Weighted clusters for the spin-1/2 XXZ model in a field on a modulated diamond lattice, J = (1, 0.5, 0.2, 0.6), Δ = 2, h = 2

Spins 1/2 sit on an infinite diamond lattice with a periodic pattern of couplings. Its 3D cell has eight sites (A1, A2, B1 to B4, C1, C2), and C2(0,1,0) is C2 shifted by (0,1,0) cells. Each cell's 16 bonds form four symmetry classes:
class 1, J₁ = 1: A1–B1, A1–B4, A2–B2, A2–B3 (making three-site paths)
class 2, J₂ = 0.5: B1–C1, B2–C2(0,1,0), B3–C2(0,0,−1), B4–C1(0,−1,−1) (making three-site paths)
class 3, J₃ = 0.2: A1–C2, A1–C2(1,0,0), A2–C1(0,0,−1), A2–C1(−1,0,−1) (making chains)
class 4, J₄ = 0.6: B1–B2, B1–B2(1,0,0), B3–B4, B3–B4(−1,0,0) (making chains)
H = Σ J (SˣᵢSˣⱼ + SʸᵢSʸⱼ + Δ SᶻᵢSᶻⱼ) − h Σ Sᶻᵢ counts each bond once, with Δ = 2, h = 2 and ħ = 1. Bound the ground-state energy per site, e.

Bounds are rounded outwards (lower ones down, upper ones up), and the levels in the term-by-term sum down; a tiny safety margin can shift even round values. Gaps and percentages come from the printed numbers.

Let t₁, t₂, t₃, t₄ be the means of ⟨SˣSˣ + SʸSʸ⟩ over each class, z₁, z₂, z₃, z₄ those of ⟨SᶻSᶻ⟩ over each class and m(A), m(B), m(C) those of ⟨Sᶻ⟩ over each letter's sites. Then e = 0.5 t₁ + 0.25 t₂ + 0.1 t₃ + 0.3 t₄ + z₁ + 0.5 z₂ + 0.2 z₃ + 0.6 z₄ − 0.5 m(A) − m(B) − 0.5 m(C). Let each bond take the field (5/6)|J| from an A site, (20/27)|J| from a B site and (10/7)|J| from a C site. One bond splits by its total Sᶻ, with levels −0.5 ± √(0.5² + (5/108)²), −31/108, 139/108 in class 1; −0.25 ± √(0.25² + (65/378)²), −221/756, 599/756 in class 2; −0.1 ± √(0.1² + (5/84)²), −53/420, 137/420 in class 3; −0.6, 0, −13/90, 67/90 in class 4. Term by term, e ≥ −(1/2) × 1.0022 − (1/2) × 0.5535 − (1/2) × 0.2164 − (1/2) × 0.6 > −1.1861.

Any state bounds e from above. These repeat a unit along the given cell vectors, perhaps with commuting or disjoint gates on top, so that interval arithmetic can evaluate them on the infinite lattice.
optimized unit | repeated by | e ≤
eight unentangled spins | (1,0,0) (0,1,0) (0,0,1) | −0.65 + 10⁻⁶
eight spins with 16 commuting gates exp(−iθSᶻSᶻ), one a bond, in local axes | (1,0,0) (0,1,0) (0,0,1) | −0.7175
one 16-site cluster | (1,1,0) (1,0,1) (0,1,1) | −0.7169
one 16-site cluster joined by three 4-site gates | (2,0,0) (0,1,0) (0,0,1) | −0.7432

For Anderson's cluster bound, spread one cell's total couplings, 4 for t₁, 2 for t₂, 0.8 for t₃, 2.4 for t₄, 8 for z₁, 4 for z₂, 1.6 for z₃, 4.8 for z₄, −4 for m(A), −8 for m(B) and −4 for m(C), over the matching terms in a cluster, to make an operator W. Averaged over its symmetry copies, ⟨W⟩ = 8e in the ground state, so e ≥ λ/8 for its lowest eigenvalue λ. The weights can be tuned, and other terms added with weights that cancel over equivalent places, since neither changes that average. These are five of 38 clusters tried with tuned weights, each the best trade-off of bound and simplicity in its size range, except IV, picked as a weaker contrast:
I, a class-1 bond with its six neighbours and one further site: A1, B1, B4, C1, B4(0,1,1), B2, B2(1,0,0), C2, C2(1,0,0)
II, a class-1 bond with its six neighbours and three further sites: A1, B1, B4, C1, B4(0,1,1), B2, B2(1,0,0), C2, C2(1,0,0), B3, B3(1,0,0)
III, a hexagon with five of its twelve neighbours and one further site: A1, B1, B2, B1(−1,0,0), A1(−1,0,0), C2, A2, B3(0,0,1), B4, B4(−1,0,0), B3, C2(0,1,0)
IV, a hexagon with six of its twelve neighbours: B1, B2, C2(0,1,0), B3(0,1,1), B4(0,1,1), C1, A1(0,1,0), A2(0,0,1), A1, A2, A1(0,1,1), A2(0,1,1)
V, A1 with its four neighbours and nine further sites: A1, B1, B4, B2, B3, B2(1,0,0), B3(1,0,0), A2, A2(1,0,0), C1(0,0,−1), C2, C2(1,0,0), C1, C1(0,−1,−1)

The table has certified lower bounds on e, with the number of free weights in brackets. The gap is from a row's best bound to the best trial state's energy, relative to that energy's magnitude, 0.7432.
cluster | sites | bonds by class | equal weights | tuned weights | added pair terms | added three-site terms | gap | seconds
I | 9 | 2+2+2+2 | −1.0315 | −0.7890 (8) | −0.7878 (10) | −0.7870 (20) | 5.9% | 1
II | 11 | 2+2+2+4 | −1.1330 | −0.7822 (11) | −0.7812 (25) | −0.7670 (112) | 3.2% | 12
III | 12 | 6+2+2+4 | −0.9160 | −0.7765 (16) | −0.7712 (34) | −0.7654 (172) | 3.0% | 46
IV | 12 | 4+4+2+2 | −0.8791 | −0.8435 (1) | none free | none free | 13% | 2
V | 14 | 6+2+4+4 | −0.9639 | −0.7709 (8) | −0.7674 (18) | not run | 3.3% | 12
On III, tuned weights close 81% of the gap from −0.9160, added pair terms 3.1% and added three-site terms 3.4%. The 11 sites of II beat the 12 of IV by 0.0765.

Number the sites of IV from 1 to 12. Each row's terms share its weight evenly.
for | terms | equal weight | mean in a ground state of that W | tuned weight
t₁ | 1–9, 2–10, 4–12, 5–11 | 4 | −0.412 | 4
t₂ | 1–6, 2–3, 3–4, 5–6 | 2 | −0.055 | 2
t₃ | 3–7, 6–8 | 0.8 | −0.004 | 0.8
t₄ | 1–2, 4–5 | 2.4 | −0.145 | 2.4
z₁ | 1–9, 2–10, 4–12, 5–11 | 8 | −0.230 | 8
z₂ | 1–6, 2–3, 3–4, 5–6 | 4 | 0.048 | 4
z₃ | 3–7, 6–8 | 1.6 | 0.241 | 1.6
z₄ | 1–2, 4–5 | 4.8 | −0.097 | 4.8
m(A) | 7, 8 | −4/3 | 0.499 | −0.83
m(A) | 9, 10, 11, 12 | −8/3 | −0.100 | −3.17
m(B) | 1, 2, 4, 5 | −8 | 0.109 | −8
m(C) | 3, 6 | −4 | 0.483 | −4
Equal weights let m(A) be −0.100 on site 9 but 0.499 on the equivalent site 7. Tuning gives these two terms the weights −0.79 and −0.42, and both means become −0.076 in a mixture of the tuned W's lowest states. For total Sᶻ = −2, −1, 0, 1, 2, W's lowest levels are −3.3242, −5.1257, −6.7489, −6.7476, −6.7395, and no other sector goes below the least of them. With these rounded weights, interval Cholesky factorization proves W ≥ −6.7489, so e ≥ −0.8437. The table's −0.8435 comes from a separate certificate, with the weights tuned to seven decimals.

The best lower bound is the table's entry for III with added three-site terms, whose certificate isn't printed. So −0.7654 ≤ e ≤ −0.7432, which is 0.0932 to 0.1154 below the unentangled state's −0.65. Diagonalizing 16 sites with periods (2,0,0) (0,1,0) (0,0,1) gives an uncertified −0.7518.
uncertified mean | optimum of cluster III | best trial state | difference × coefficient in e
t₁ | −0.2750 | −0.2927 | −0.0089
t₂ | −0.1421 | −0.0678 | 0.0186
t₃ | −0.1043 | −0.0328 | 0.0072
t₄ | −0.1857 | −0.1648 | 0.0063
z₁ | −0.1098 | −0.1129 | −0.0031
z₂ | 0.0294 | 0.0644 | 0.0175
z₃ | 0.0307 | 0.0418 | 0.0022
z₄ | −0.0721 | −0.0431 | 0.0174
m(A) | 0.1136 | 0.0883 | 0.0127
m(B) | 0.1220 | 0.1480 | −0.0260
m(C) | 0.4301 | 0.4738 | −0.0219
The last column adds up to 0.0220, which differs from cluster III's gap of 0.0222 owing to rounding.

Retuning cluster III, without added terms, at other values of h gives these bounds, beside some of its uncertified means:
h | e ≥ | m(A) | m(B) | m(C)
0.5 | −0.6585 | 0.01 | 0.003 | 0.01
1 | −0.6650 | 0.02 | 0.01 | 0.05
1.5 | −0.6995 | 0.04 | 0.05 | 0.39
2.5 | −0.8916 | 0.23 | 0.17 | 0.46
3 | −1.0273 | 0.32 | 0.20 | 0.47
4 | −1.4251 | 0.50 | 0.50 | 0.50
Used as a trial state at another h, the original ground state has energy e + (−0.25 m(A) − 0.5 m(B) − 0.25 m(C))(h − 2), which can't be below that row's bound. Since e ≤ −0.7432, h = 3 gives 0.25 m(A) + 0.5 m(B) + 0.25 m(C) ≤ (−1.0273 + 0.7432)/(−1) ≤ 0.285 and h = 1.5 gives 0.25 m(A) + 0.5 m(B) + 0.25 m(C) ≥ (−0.6995 + 0.7432)/0.5 ≥ 0.087.